The spin of four strongly repelling electrons on an eight-dot piece of the triangular lattice

The dots, with one orbital each, lie on a triangular grid:

 1   2   3
       4   5   6
             7   8

The 11 nearest-neighbour bonds are 1–2–…–8, 2–4, 3–5, 5–7 and 6–8. The Hamiltonian is H = −t Σ hᵢⱼ + U Σ nᵢ↑nᵢ↓, where hᵢⱼ = Σσ (c†ᵢσ cⱼσ + h.c.) hops along a bond. Here t = −1, so energies are in units of |t|.

This finite Hubbard model holds four electrons, and E(S) is its lowest energy with total spin S. Which spin does the ground state have at large U, and from which U on can that be proved?

Each U that suffices for the proof is rounded up, and any U up to which a trial state wins is rounded down. Ratios come from the printed numbers.

The one-electron levels are −2.06508, −1.29819, −1 (twice), −0.37709, 0.62609, 2.08911 and 3.02516. The fully polarized state fills the lowest four, for an energy of −5.3633 at any U. Let T be the hopping, P project on states with no doubly occupied dot, and Q = 1 − P. At U = ∞ only PTP is left.

S | multiplets in P | in Q | lowest of T | lowest of PTP
0 | 140 | 196 | −6.7265 | −5.2412
1 | 210 | 168 | −6.4284 | −5.2915
2 | 70 | 0 | −5.3633 | −5.3633

The quintet wins at U = ∞, and since that state feels no repulsion, its energy E* ≈ −5.3633 is an upper bound at every U. For another spin, let γ be the height of PTP above E*, and κ the depth of T below E*, so that Q(H − E*)Q ≥ U − κ. With B = QTP, the Schur complement shows that this spin lies above E* once U > κ + ‖B(PTP − E*)⁻¹B†‖, and more crudely once U > κ + ‖B‖²/γ. For S = 1 the crude value is about 1.0651 + 14.12/0.0718. Keeping all of QHQ gives the exact U at which the spin passes E*. Each value is rounded up and verified (0.3 s in all), and covers every larger U.

S | κ | γ | ‖B‖² | U that suffices: crude | with the resolvent | with all of QHQ
0 | 1.3632 | 0.1221 | 21.63 | 179 | 14.8 | 10.3
1 | 1.0651 | 0.0718 | 14.12 | 198 | 15.3 | 11.4

So the ground state is a quintet for every U ≥ 11.4. The crude test asks for 17 times that, and the resolvent for 1.34 times. A trial state with S = 1 beats E* at U = 11.3 and below. Uncertified values of E(S) − E*, for the spins that depend on U, are:

U | S = 0 | S = 1
0.5 | −1.078 | −0.888
1 | −0.842 | −0.738
2 | −0.484 | −0.507
5 | −0.107 | −0.182
10 | −0.003 | −0.022
20 | 0.057 | 0.031
50 | 0.095 | 0.056

Other electron numbers N < 8 go the same way. Near ties at U = ∞ are left undecided.

N | E* | other S | κ | γ | ‖B‖² | U with the resolvent | with all of QHQ
2 | −3.5264 (S = 0) | 1 | −0.1631 | 0.1631 | 0.00 | 0 | 0
3 | −4.4581 (S = 1/2) | 3/2 | −0.0948 | 0.0948 | 0.00 | 0 | 0
5 | −5.7404 (S = 5/2) | 1/2 | 1.9861 | 0.1281 | 22.67 | 22.6 | 18.2
5 | the same | 3/2 | 1.6880 | 0.0597 | 14.04 | 21.4 | 17.5
6 | −5.114 (S = 2 or 3, within 0.01) | – | – | – | – | – | –
7 | −3.025 (S = 1/2, 3/2, 5/2 or 7/2, within 0.01) | – | – | – | – | – | –